Local energies for a lattice exciton on a triangle with a tail

The bonds ⟨ij⟩ are 1–2, 1–3, 2–3, 3–4. An electron hops with amplitude −t and a hole with −t′. They have energy U on the same site and V on bonded sites. Enclose the lowest eigenvalue E₀ for
  (a) t = 1 on 1–2, 3–4 and 3 elsewhere; t′ = 1 on 3–4 and 2 elsewhere; U = −8; V = −1
  (b) t = 1; t′ = 1; U = −4; V = −1
  (c) t = 2; t′ = 1; U = −12; V = −2

Bounds are rounded outwards (lower ones down, upper ones up). Percentages come from the rounded numbers as printed.

(a) Let ψ depend on the particles' sites, in the order named. No off-diagonal element is positive, so by Perron–Frobenius some ground state is nonnegative and has every symmetry. Up to the site permutation (1 2), the amplitudes (with their weights) are ψ₁ on [1,1] (2), ψ₂ on [1,2] (2), ψ₃ on [1,3] (2), ψ₄ on [1,4] (2), ψ₅ on [3,1] (2), ψ₆ on [3,3] (1), ψ₇ on [3,4] (1), ψ₈ on [4,1] (2), ψ₉ on [4,3] (1), ψ₁₀ on [4,4] (1). The weight w counts the configurations that share an amplitude. H is symmetric for the squared norm Σ wψ², and ⟨H⟩ = Σ wψ(Hψ)/Σ wψ². On the amplitudes, H acts as
  (Hψ)₁ = −8ψ₁ − 3ψ₂ − 2ψ₃ − 3ψ₅
  (Hψ)₂ = −3ψ₁ − ψ₂ − 2ψ₃ − 3ψ₅
  (Hψ)₃ = −2ψ₁ − 2ψ₂ − 2ψ₃ − ψ₄ − 3ψ₆
  (Hψ)₄ = −ψ₃ − ψ₄ − 3ψ₇
  (Hψ)₅ = −3ψ₁ − 3ψ₂ − 3ψ₅ − 2ψ₆ − ψ₈
  (Hψ)₆ = −6ψ₃ − 4ψ₅ − 8ψ₆ − ψ₇ − ψ₉
  (Hψ)₇ = −6ψ₄ − ψ₆ − ψ₇ − ψ₁₀
  (Hψ)₈ = −ψ₅ − 2ψ₈ − 2ψ₉
  (Hψ)₉ = −ψ₆ − 4ψ₈ − ψ₉ − ψ₁₀
  (Hψ)₁₀ = −ψ₇ − ψ₉ − 8ψ₁₀
The row sums are −16, −9, −10, −5, −12, −20, −9, −5, −7, −10, so E₀ ≥ −20 (Gershgorin).

For any positive ψ, the lowest level is a weighted average of the entry-by-entry ratios Hψ/ψ, as the overlap of ψ with that nonnegative ground state shows. So the least ratio is a lower bound (Barta), while ⟨H⟩ is an upper bound. ψ = (5, 3, 3, 1, 4, 6, 1, 1, 1, 1) gives Hψ = (−67, −36, −41, −7, −49, −84, −14, −8, −12, −10), with ratios of about −13.4, −12, −13.67, −7, −12.25, −14, −14, −8, −12, −10. The least gives E₀ ≥ −14, and ⟨H⟩ = (−670 − 216 − 246 − 14 − 392 − 504 − 14 − 16 − 12 − 10)/(50 + 18 + 18 + 2 + 32 + 36 + 1 + 2 + 1 + 1) = −2094/161 ≤ −13.0062.

ψ = (9, 5, 6, 1, 7, 13, 2, 1, 2, 1) gives Hψ = (−120, −65, −80, −13, −90, −172, −22, −13, −20, −12), with ratios of about −13.33, −13, −13.33, −13, −12.86, −13.23, −11, −13, −10, −12. The least gives E₀ ≥ −40/3 ≥ −13.3334, and ⟨H⟩ = (−2160 − 650 − 960 − 26 − 1260 − 2236 − 44 − 26 − 40 − 12)/(162 + 50 + 72 + 2 + 98 + 169 + 4 + 2 + 4 + 1) = −3707/282 ≤ −13.1453.

Hence −13.3334 ≤ E₀ ≤ −13.1453, a gap of 3.7% of the trial energy's depth below the best unsymmetrized configuration (at −8). Numerically (uncertified) E₀ ≈ −13.1596, so the lower bound has 92% of the slack.

(b) Now
  (Hψ)₁ = −4ψ₁ − 2ψ₂ − ψ₃ − ψ₅
  (Hψ)₂ = −2ψ₁ − ψ₂ − ψ₃ − ψ₅
  (Hψ)₃ = −ψ₁ − ψ₂ − 2ψ₃ − ψ₄ − ψ₆
  (Hψ)₄ = −ψ₃ − ψ₄ − ψ₇
  (Hψ)₅ = −ψ₁ − ψ₂ − 2ψ₅ − ψ₆ − ψ₈
  (Hψ)₆ = −2ψ₃ − 2ψ₅ − 4ψ₆ − ψ₇ − ψ₉
  (Hψ)₇ = −2ψ₄ − ψ₆ − ψ₇ − ψ₁₀
  (Hψ)₈ = −ψ₅ − ψ₈ − ψ₉
  (Hψ)₉ = −ψ₆ − 2ψ₈ − ψ₉ − ψ₁₀
  (Hψ)₁₀ = −ψ₇ − ψ₉ − 4ψ₁₀
The row sums are −8, −5, −6, −3, −6, −10, −5, −3, −5, −6, so E₀ ≥ −10.

ψ = (3, 2, 2, 1, 2, 4, 2, 1, 2, 2) gives Hψ = (−20, −12, −14, −5, −14, −28, −10, −5, −10, −12), with ratios of about −6.67, −6, −7, −5, −7, −7, −5, −5, −5, −6. The least gives E₀ ≥ −7, and ⟨H⟩ = (−120 − 48 − 56 − 10 − 56 − 112 − 20 − 10 − 20 − 24)/(18 + 8 + 8 + 2 + 8 + 16 + 4 + 2 + 4 + 4) = −238/37 ≤ −6.4324.

ψ = (10, 6, 7, 2, 7, 14, 4, 2, 4, 3) gives Hψ = (−66, −40, −46, −13, −46, −92, −25, −13, −25, −20), with ratios of about −6.6, −6.67, −6.57, −6.5, −6.57, −6.57, −6.25, −6.5, −6.25, −6.67. The least gives E₀ ≥ −20/3 ≥ −6.6667, and ⟨H⟩ = (−1320 − 480 − 644 − 52 − 644 − 1288 − 100 − 52 − 100 − 60)/(200 + 72 + 98 + 8 + 98 + 196 + 16 + 8 + 16 + 9) = −4740/721 ≤ −6.5742.

Hence −6.6667 ≤ E₀ ≤ −6.5742, a gap of 3.6% of the trial energy's depth below the best unsymmetrized configuration (at −4). Numerically E₀ ≈ −6.5759, so the lower bound has 98% of the slack.

(c) Now
  (Hψ)₁ = −12ψ₁ − 3ψ₂ − ψ₃ − 2ψ₅
  (Hψ)₂ = −3ψ₁ − 2ψ₂ − ψ₃ − 2ψ₅
  (Hψ)₃ = −ψ₁ − ψ₂ − 4ψ₃ − ψ₄ − 2ψ₆
  (Hψ)₄ = −ψ₃ − 2ψ₄ − 2ψ₇
  (Hψ)₅ = −2ψ₁ − 2ψ₂ − 3ψ₅ − ψ₆ − 2ψ₈
  (Hψ)₆ = −4ψ₃ − 2ψ₅ − 12ψ₆ − ψ₇ − 2ψ₉
  (Hψ)₇ = −4ψ₄ − ψ₆ − 2ψ₇ − 2ψ₁₀
  (Hψ)₈ = −2ψ₅ − ψ₈ − ψ₉
  (Hψ)₉ = −2ψ₆ − 2ψ₈ − 2ψ₉ − ψ₁₀
  (Hψ)₁₀ = −2ψ₇ − ψ₉ − 12ψ₁₀
The row sums are −18, −8, −9, −5, −10, −21, −9, −4, −7, −15, so E₀ ≥ −21.

ψ = (2, 1, 1, 1, 1, 3, 1, 1, 1, 1) gives Hψ = (−30, −11, −14, −5, −14, −45, −11, −4, −11, −15), with ratios −15, −11, −14, −5, −14, −15, −11, −4, −11, −15. The least gives E₀ ≥ −15, and ⟨H⟩ = (−120 − 22 − 28 − 10 − 28 − 135 − 11 − 8 − 11 − 15)/(8 + 2 + 2 + 2 + 2 + 9 + 1 + 2 + 1 + 1) = −194/15 ≤ −12.9333.

ψ = (14, 5, 6, 1, 6, 20, 3, 2, 4, 5) gives Hψ = (−201, −70, −84, −14, −80, −287, −40, −18, −57, −70), with ratios of about −14.36, −14, −14, −14, −13.33, −14.35, −13.33, −9, −14.25, −14. The least gives E₀ ≥ −201/14 ≥ −14.3572, and ⟨H⟩ = (−5628 − 700 − 1008 − 28 − 960 − 5740 − 120 − 72 − 228 − 350)/(392 + 50 + 72 + 2 + 72 + 400 + 9 + 8 + 16 + 25) = −7417/523 ≤ −14.1816.

Hence −14.3572 ≤ E₀ ≤ −14.1816, a gap of 8.0% of the trial energy's depth below the best unsymmetrized configuration (at −12). Numerically E₀ ≈ −14.2091, so the lower bound has 84% of the slack.